The best shape of cluster for the Hubbard model with exchange on the lonsdaleite lattice at n = 1

Spin-½ electrons move on an infinite three-dimensional lattice with sites A, B, C and D in each cell. Each cell's bonds, with the far end's cell offset in brackets, are of two types:
  α: A–B, C–D
  β: B–C, C–B(1,0,0), C–B(0,1,0), D–A(0,0,1), D–A(1,0,1), D–A(0,1,1)
Each site has four bonds.

  H = Σ_bonds [−t T_ij + J S_i·S_j] + Σ_sites (U/2) q_i²,

with T_ij = Σ_σ (c†_iσ c_jσ + h.c.), q_i = n_i − 1 and S_i the spin at i. Here t = 1, J = 2 and U = 5. There is n = 1 electron per site, and e is the ground-state energy per site.

Which of these clusters of five sites gives the highest lower bound on e? Sites are named by position, so B100 is site B of cell (1,0,0).
  (a) A000 B000 C000 D000 A001
  (b) A010 B010 C010 C100 B110
  (c) A000 B000 C000 D000 B010
  (d) B000 C000 D000 A001 B010
  (e) B010 C010 D010 C100 B110
  (f) C000 D000 B010 C010 A011
  (g) A000 B000 C000 A010 B010
  (h) A000 B000 C000 B010 B100
  (i) B000 C000 D000 B010 B100

Bounds are rounded outwards (lower ones down, upper ones up). Gaps come from the printed numbers.

Averaging a ground state over the lattice's symmetries keeps its energy and gives equivalent terms equal means. All sites are equivalent. So if a cluster operator h has the same total coefficient, for each type of term, as one cell of H, then 4e = ⟨h⟩, which is at least the lowest level λ of h over all sectors of particle number and Sᶻ. Particle–hole symmetry makes a chemical potential unnecessary. A cluster's means refer to the lowest state of h, or to a mixture if there are several. A cell has two α bonds and six β bonds, so with the sites numbered as listed, equal weights are:
cluster | bonds | shape | weight of a bond (α, β) | of a site
(a) | α 12 34, β 23 45 | path | 1, 3 | 4/5
(b) | α 12, β 23 35 45 | path | 2, 2 | 4/5
(c) | α 12 34, β 23 35 | tree | 1, 3 | 4/5
(d) | α 23, β 12 25 34 | tree | 2, 2 | 4/5
(e) | α 23, β 12 25 45 | tree | 2, 2 | 4/5
(f) | α 12, β 13 25 34 | path | 2, 2 | 4/5
(g) | α 12 45, β 23 35 | path | 1, 3 | 4/5
(h) | α 12, β 23 34 35 | tree | 2, 2 | 4/5
(i) | α 23, β 12 24 25 | star | 2, 2 | 4/5

Upper bounds come from trial states. Uncorrelated sites, filled at random so as to minimize just the on-site terms, have energy 0. A Hartree–Fock state (local spins up to 0.44, hardly any net spin) gives e ≤ −1.5020. Separate rods holding 3/4 of the bonds, in matrix-product states of bond dimension 120, give e ≤ −1.4688. A gap is the distance from a lower bound to −1.5020, relative to the energy 1.5020 gained over the uncorrelated sites.

N lists the particle numbers in one optimal mixture, with uncertified probabilities.
cluster | equal weights | optimized weights | gap | N | seconds
(a) | −3.8828 | −3.7582 | 150% | 4 (0.09), 5 (0.82), 6 (0.09) | 0.1
(b) | −3.1111 | −2.9309 | 95% | 4 (0.055), 5 (0.891), 6 (0.054) | 0.1
(c) | −2.9672 | −2.5019 | 67% | 4 (0.08), 5 (0.84), 6 (0.08) | 0.3
(d) | −2.9849 | −2.5014 | 67% | 4 (0.056), 5 (0.888), 6 (0.056) | 0.2
(e) | −2.9849 | −2.4956 | 66% | 4 (0.045), 5 (0.909), 6 (0.046) | 0.4
(f) | −3.1111 | −2.9280 | 95% | 4 (0.055), 5 (0.890), 6 (0.055) | 0.2
(g) | −3.0634 | −2.9228 | 95% | 4 (0.066), 5 (0.868), 6 (0.066) | 0.1
(h) | −2.9849 | −2.7288 | 82% | 4 (0.037), 5 (0.926), 6 (0.037) | 0.2
(i) | −2.3459 | −2.0715 | 38% | 2 (0.03), 4 (0.02), 5 (0.90), 6 (0.02), 8 (0.03) | 0.1

Cluster (i) is best either way. Reweighting helps (e) most, by 0.4893.

The weights of (a) round to
  h = −0.92 T_12 − 1.08 T_34 − 5.29 T_23 − 0.71 T_45 + 1.93 S_1·S_2 + 2.07 S_3·S_4 + 11.43 S_2·S_3 + 0.57 S_4·S_5 − 0.05 q_1² + 3.96 q_2² + 4.29 q_3² + 1.95 q_4² − 0.15 q_5².
With 0, 1, 2, … electrons the lowest levels are about 10.00, 0.46, −12.10, −14.29, −15.035, −15.032, −15.035, −14.29, −12.10, 0.46, 10.00. The proved minimum gives e ≥ −15.0346/4 ≥ −3.7587. A separate certificate, not shown, has less rounded coefficients, and its own minimum over all particle numbers gives −3.7582.

The weights of (e) round to
  h = −2 T_23 − 2.79 T_12 − 3.02 T_25 − 0.19 T_45 + 4 S_2·S_3 + 5.92 S_1·S_2 + 5.9 S_2·S_5 + 0.18 S_4·S_5 − 0.98 q_1² + 11.26 q_2² − 0.48 q_3² − 0.13 q_4² + 0.33 q_5².
The levels are about 10.00, −2.85, −9.56, −9.93, −9.980, −9.982, −9.980, −9.93, −9.56, −2.85, 10.00. The proved minimum gives e ≥ −9.9825/4 ≥ −2.4957. A separate certificate with less rounded coefficients gives −2.4956.

For (i), h is the sum over rows of the coefficient times the average of the operators.
operators | equal share | mean at equal shares (uncertified) | optimized coefficient, rounded
q_i², total 10:
  q_1², q_4², q_5² | 3/5 | 0.07 | −1.87
  q_2² | 1/5 | 0.22 | 12.49
  q_3² | 1/5 | 0.07 | −0.62
The terms that leave no choice add −2 T_23 − 6(T_12 + T_24 + T_25)/3 + 4 S_2·S_3 + 12(S_1·S_2 + S_2·S_4 + S_2·S_5)/3.
The levels are about 10.00, −3.61, −8.284, −8.16, −8.284, −8.286, −8.284, −8.16, −8.284, −3.61, 10.00. The proved minimum gives e ≥ −8.2859/4 ≥ −2.0715. Equal weights let ⟨q_2²⟩ exceed ⟨q_3²⟩ by 0.15, and the optimum brings both to about 0.12.

The gap 0.5695 of (i) splits among the terms of H by the difference of their uncertified means:
term | coefficient per site | mean in the bound | in the best trial state | part of the gap
T_ij on α bonds | −0.5 | 0.579 | 0.478 | 0.051
T_ij on β bonds | −1.5 | 0.579 | 0.477 | 0.153
q_i² | 2.5 | 0.116 | 0.120 | 0.010
S_i·S_j on α bonds | 1 | −0.301 | −0.212 | 0.089
S_i·S_j on β bonds | 3 | −0.301 | −0.212 | 0.267

Two shapes can share H, each adding its own λ. Pairing (i) with (a), (b), (c), (d), (e), (f), (g) or (h) gains nothing at this precision.

Result: −2.0715 ≤ e ≤ −1.5020, a gap of 38%. The lower bound comes from cluster (i), as worked above.

With U and J tripled, the optimized bounds become (a) −7.4686, (b) −6.0262, (c) −5.3450, (d) −5.3444, (e) −5.3287, (f) −6.0217, (g) −6.0211, (h) −5.6810 and (i) −4.6789, so the lead is unchanged.